Anticommutation bounds for the Kitaev–Ising model on a 7-site fragment of the triangular lattice

With Pauli matrices X, Y, Z on 7 sites, H is the sum of
ZᵢZⱼ − 2XᵢXⱼ on i–j = 2–6, 3–4, 5–7
ZᵢZⱼ − 2YᵢYⱼ on i–j = 4–7, 5–6
−ZᵢZⱼ on i–j = 1–3, 4–5
Bound its lowest eigenvalue E₀.

Bounds, including those on the stars' eigenvalues, are rounded outwards (lower ones down, upper ones up). Percentages come from the printed bounds.

The 12 terms alone give E₀ ≥ −7×1 − 5×2 = −17. If strings P anticommute in pairs, (Σ cP)² = Σ c². Split H into such groups, and add up their minima:
  Z₂Z₆ ≥ −1
  −2X₂X₆ + Z₅Z₆ ≥ −√5
  Z₃Z₄ − 2Y₄Y₇ ≥ −√5
  −2X₃X₄ − Z₁Z₃ ≥ −√5
  Z₅Z₇ ≥ −1
  −2X₅X₇ − 2Y₅Y₆ − Z₄Z₅ ≥ −3
  Z₄Z₇ ≥ −1
So E₀ ≥ −3×1 − 3×√5 − 3 ≥ −12.709.

Halving some terms between two groups does better:
  Z₂Z₆ − Y₅Y₆ ≥ −√2
  −2X₂X₆ + Z₅Z₆ ≥ −√5
  Z₃Z₄ − Y₄Y₇ ≥ −√2
  −X₃X₄ + Z₄Z₇ ≥ −√2
  −X₃X₄ − Z₁Z₃ ≥ −√2
  Z₅Z₇ − Y₅Y₆ ≥ −√2
  −2X₅X₇ − Y₄Y₇ − Z₄Z₅ ≥ −√6
So E₀ ≥ −5×√2 − √5 − √6 ≥ −11.757.

Or split H into stars, each with half of each of one site's bonds. Their lowest eigenvalues are at least −0.5 for {1}, −1.5 for {2}, −1.619 for {3}, −2.233 for {4,5} and −2.001 for {6,7}, so E₀ ≥ −12.087.

From above, take a stabilizer state with X₂X₆ = X₃X₄ = X₅X₇ = +1 and Z₂Z₆ = Z₃Z₄ = Z₅Z₇ = −1. The other 6 terms average 0, as each anticommutes with one of these (Z₄Z₇ with X₃X₄, Y₄Y₇ with Z₃Z₄, Z₅Z₆ with X₂X₆, Y₅Y₆ with Z₂Z₆, Z₁Z₃ with X₃X₄, Z₄Z₅ with X₃X₄). So E₀ ≤ −3×2 − 3×1 = −9.

Diagonalization certifies −10.68041 ≤ E₀ ≤ −10.68040. Relative to that upper bound, the groups are 10% off, the stars 13% and the stabilizer state 16%. A moment bound minimizes ⟨H⟩ requiring only ⟨O†O⟩ ≥ 0, for O in the span of 1 and:
  the 21 single Paulis (51 moments after symmetry): no gain over −17
  the 12 terms, knowing only which anticommute (Lovász): E₀ ≥ −11.623, 8.8% off
  the terms, with their true products (58 moments): E₀ ≥ −11.516, 7.8% off
  + all strings on a site or bond (233 moments): E₀ ≥ −10.796, 1.1% off
  + products of touching terms (298 moments): E₀ ≥ −10.707, 0.25% off
  + products of any two terms (440 moments, 0.2 s): E₀ ≥ −10.68041, <0.001% off

Uncertified means of each type of term:
term | Lovász | last relaxation | a ground state
ZZ on 2–6, 3–4, 5–7 | −0.819 | −0.884 | −0.884
XX | 0.756 | 0.739 | 0.739
ZZ on 4–7, 5–6 | −0.631 | −0.481 | −0.481
YY | 0.573 | 0.385 | 0.385
ZZ on 1–3, 4–5 | 0.535 | 0.548 | 0.548